Sturmian bounds for H₅⁴⁺ as a pentagon

Nuclei 1–5, each of charge 1, are fixed in order around a regular pentagon of side 3 about the origin of the xy plane, with 1 on the x axis. An electron in ℝ³, at distances r₁, …, r₅ from them, has H = −½Δ − 1/r₁ − … − 1/r₅ in atomic units. We enclose its ground energy E.

Bounds are rounded outwards (lower ones down, upper ones up). Gaps come from the printed bounds.

The point group D₅h makes all 5 sites equivalent. The table gives the distances Rᵢⱼ, the potential of the other charges Zⱼ, and ⟨H⟩ (rounded up) in each nucleus's own 1s orbital. Distances, overlaps and matrices are shown rounded, but used unrounded.
site | to 1 | to 2 | to 3 | to 4 | to 5 | Σ Zⱼ/Rᵢⱼ | 1s energy
1 | 0 | 3 | 4.85 | 4.85 | 3 | 1.08 | −1.57
Site 1 gives E ≤ −1.57, and merging all 5 units of charge gives E ≥ −12.5.

In the inner product of −½Δ + k²/2, k/rᵢ = Σₙ Pᵢₙ/n, where Pᵢₙ projects on the n² Sturmians of shell n about site i (hydrogen orbitals, all with exponent k). So H ≥ −k²/2 exactly when K = Σ ZᵢPᵢₙ/n is at most k (Birman–Schwinger). Past shell N, replacing 1/n by 1/(N+1) raises K and gives a lower bound on E, while replacing it by 0 gives an upper bound. As Σₙ Pᵢₙ = 1, either leaves a finite matrix.

For N = 1, K ≤ 2.5 + ½Σ ZᵢPᵢ₁, and that sum's nonzero eigenvalues are those of Mᵢⱼ = S(Rᵢⱼ)Zⱼ, with the overlap S(R) = (1+kR)e^(−kR). For a positive v, the top one lies between the least and greatest (Mv)ᵢ/vᵢ (Collatz–Wielandt). At k = 3.05, S(3) = 0.0011 and the rest are under 0.0005. Each row sums to 1 + 2×0.0011 + …, which unrounded is at most 1.003. So K ≤ 2.5 + 1.003/2 ≤ 3.05, and E ≥ −4.65125.
For the upper bound, K ≥ Σ ZᵢPᵢ₁. At k = 1.24, S(3) = 0.114 and S(4.85) = 0.017. Each row sums to 1 + 2×0.114 + 2×0.017, which unrounded is at least 1.262. So K reaches 1.262 ≥ 1.24, and E ≤ −0.7688.

For N = 2, K ≤ 5/3 + Σ Zᵢ(2Pᵢ₁/3 + Pᵢ₂/6). The ground state is positive, hence symmetric, which leaves 3 functions: the 1s, the 2s and the 2p that points away from the centroid, each summed over equivalent sites and divided by the root of their number. With w = kR, overlaps along a bond are e^(−w) times −2w²/3 (1s, 2s), 1+w−2w²/3+w³/3 (2s, 2s), 2w(1+w)/3 (1s, facing 2p), w(1+w−w²)/3 (2s, facing 2p), 1+w−w³/3 (parallel 2pσ) and 1+w+w²/3 (2pπ). At k = 2.35, let G be the Gram matrix, and d be 2.35 − 5/3 divided by 2Zᵢ/3 or Zᵢ/6. Then G ≤ diag(d) proves K ≤ k.
G | 1s | 2s | 2p | d
1s | 1.014 | −0.059 | −0.041 | 1.025
2s | −0.059 | 1.168 | 0.109 | 4.1
2p | −0.041 | 0.109 | 1.103 | 4.1
diag(d) − G has the positive pivots 0.0108, 2.60 and 2.80, so E ≥ −2.76125.

More shells, with k tuned, give these bounds in interval arithmetic. Only functions invariant under D₅h are needed, as the ground state is positive.
N | functions | tail 5/(N+1) | lower | upper | gap/(−E) | time
1 | 1 | 5/2 | −4.51 | −0.78 | 210% | 10 ms
2 | 3 | 5/3 | −2.75 | −1.04 | 96% | 10 ms
3 | 7 | 5/4 | −2.11 | −1.36 | 42% | 8 ms
4 | 13 | 1 | −1.89 | −1.59 | 17% | 10 ms
6 | 34 | 5/7 | −1.803 | −1.738 | 3.7% | 10 ms
8 | 70 | 5/9 | −1.787 | −1.759 | 1.6% | 20 ms
12 | 203 | 5/13 | −1.7794 | −1.7710 | 0.47% | 60 ms
16 | 444 | 5/17 | −1.7777 | −1.7739 | 0.21% | 0.2 s
20 | 825 | 5/21 | −1.7770 | −1.7749 | 0.12% | 0.8 s
From N = 12 to 20 the gap falls like N^−2.7. The upper bound passes site 1's −1.57 by N = 4. An uncertified Ritz calculation in 251 Gaussians gives −1.7761.

A cut only misprices the weight beyond it. Here, uncertified, are the N = 20 trial state's weights ⟨Pᵢₙ⟩ in percent, the Gaussians' ⟨1/rᵢ⟩ = −∂E/∂Zᵢ, and the same derivative of the N = 2 lower bound.
site | n=1 | 2 | 3 | 4 | 5 | 6 | n>6 | ⟨1/rᵢ⟩ | at N=2
1 | 13.3 | 14.6 | 19.7 | 21.9 | 15.0 | 6.9 | 8.6 | 0.431 | 1.07
So ⟨−½Δ⟩ ≈ −1.776 + 5×0.431 ≈ 0.38.

Multiplying every length by t, at N = 20, with the nuclear repulsion U ≥ 2.696/t:
t | E | gap/(−E) | E + U at least
0.25 | [−4.91417, −4.91354] | 0.013% | 5.86
0.5 | [−3.03629, −3.03544] | 0.028% | 2.35
0.75 | [−2.2270, −2.2256] | 0.063% | 1.36
1 | [−1.7770, −1.7749] | 0.12% | 0.919
1.25 | [−1.4936, −1.4903] | 0.22% | 0.663
1.5 | [−1.3026, −1.2973] | 0.41% | 0.494
2 | [−1.073, −1.060] | 1.2% | 0.275